Building the Kantorovich potential of three electrons on 11 sites of a square lattice

A finite lattice model has three electrons, at most two per site. The sites are A (2,0), B (1,1), C (2,1), D (3,1), E (1,2), F (2,2), G (3,2), H (0,3), J (1,3), K (3,3), L (0,4):

      A
    B C D
    E F G
  H J   K
  L

The Coulomb pair energy 36/r is rounded to w = 36, 25, 18, 16, 13, 12, 11, 10, 8, 8 at squared distances r² = 1, 2, 4, 5, 8, 9, 10, 13, 18, 20. A pair on one site has w = 50. The mean occupations are ρ = A 0.6, B 0.35, C 0.55, D 0.35, E 0.2, F 0.3, G 0.2, H 0.1, J 0.15, K 0.15, L 0.05. A plan is a mixture of configurations (lists of occupied sites) with these means, and V is the least mean repulsion of any plan. No quantum state with these occupations has less.

The pair energies are
   A  B  C  D  E  F  G  H  J  K  L
A 50 25 36 25 16 18 16 10 11 11  8
B    50 36 18 36 25 16 16 18 13 11
C       50 36 25 36 25 13 16 16 10
D          50 16 25 36 10 13 18  8
E             50 36 18 25 36 16 16
F                50 36 16 25 25 13
G                   50 11 16 36 10
H                      50 36 12 36
J                         50 18 25
K                            50 11
L                               50

Given any potential u on the sites, call a configuration's repulsion minus its sum of u its net energy. If c is the lowest of the 275 net energies, averaging gives V ≥ c + Σ u_i ρ_i. Start from the Fermi–Amaldi potential, 2/3 of Σ_j w_ij ρ_j, rounded: u = A 56, B 56, C 68, D 55, E 51, F 58, G 50, H 32, J 39, K 37, L 25. The lowest is AEG, with c = 50 − 56 − 51 − 50 = −107, so V ≥ −107 + 163.3 = 56.3.

If every lowest configuration has at most k electrons in a set S, but ρ(S) > k, raising u on S by δ gains δ(ρ(S) − k), until a fuller configuration ties. Each step scans many sets for an S with a large gain. It lists the configurations that are lowest, then one that ties with them soonest and its present net energy.
1. S = CF has ρ = 0.85 but gets none from AEG. ABF has 1 there, at 68 − 56 − 56 − 58 = −102, so δ = 5. Now u = (56, 56, 73, 55, 51, 63, 50, 32, 39, 37, 25), c = −107, V ≥ 60.55.
2. S = CDJKL has ρ = 1.25 but gets none from ABF, AEG, AFH. ACJ has 2 there, at 63 − 56 − 73 − 39 = −105, so δ = 2/2 = 1. Now u = (56, 56, 74, 56, 51, 63, 50, 32, 40, 38, 26), c = −107, V ≥ 61.8.
3. S = ABCDGKL has ρ = 2.25 but gets at most 2 from ABF, ACJ, ADF, AEG, AFH, BDF, CEG, CGH, CGJ. ABG has 3 there, at 57 − 56 − 56 − 50 = −105, so δ = 2. Now u = (58, 58, 76, 58, 51, 63, 52, 32, 40, 40, 28), c = −111, V ≥ 62.3.
4. S = ABCDEHL has ρ = 2.2 but gets at most 2 from ABF, ABG, ACJ, ACK, ADF, AEG, BDF, CEG, CGH, CGJ, CGL. ADE has 3 there, at 57 − 58 − 58 − 51 = −110, so δ = 1. Now u = (59, 59, 77, 59, 52, 63, 52, 33, 40, 40, 29), c = −113, V ≥ 62.5.

The lowest configurations can now be mixed into ρ, and such a plan attains the bound:
probability | configuration | repulsion | sum of u
0.2 | BDF | 18 + 25 + 25 = 68 | 181
0.15 | ACJ | 36 + 11 + 16 = 63 | 176
0.15 | ACK | 36 + 11 + 16 = 63 | 176
0.15 | ADE | 25 + 16 + 16 = 57 | 170
0.1 | ABF | 25 + 18 + 25 = 68 | 181
0.1 | CGH | 25 + 13 + 11 = 49 | 162
0.05 | ABG | 25 + 16 + 16 = 57 | 170
0.05 | CCL | 50 + 10 + 10 = 70 | 183
0.05 | CEG | 25 + 25 + 18 = 68 | 181
Hence V = 0.2·68 + 0.15·63 + 0.15·63 + 0.15·57 + 0.1·68 + 0.1·49 + 0.05·57 + 0.05·70 + 0.05·68 = 62.5, which is 59.96 below the mean field, ½Σ_ij w_ij ρ_i ρ_j ≈ 122.46. Relative to that 59.96, the gap was 10% initially, 3.3% after step 1, 1.2% after step 2 and 0.33% after step 3.

Other starting points would have given:
trial potential | u, rounded | lowest | V ≥ | gap
zero | 0, 0, 0, 0, 0, 0, 0, 0, 0, 0, 0 | AKL | 30 | 54%
the Hartree potential Σ_j w_ij ρ_j | 84, 83, 102, 83, 77, 87, 75, 48, 59, 56, 38 | ADE | 58.05 | 7.4%
the potential of ρ less the one unit of charge nearest the site (its own first) | 39, 42, 58, 42, 38, 47, 37, 23, 29, 28, 18 | CGH | 56.55 | 9.9%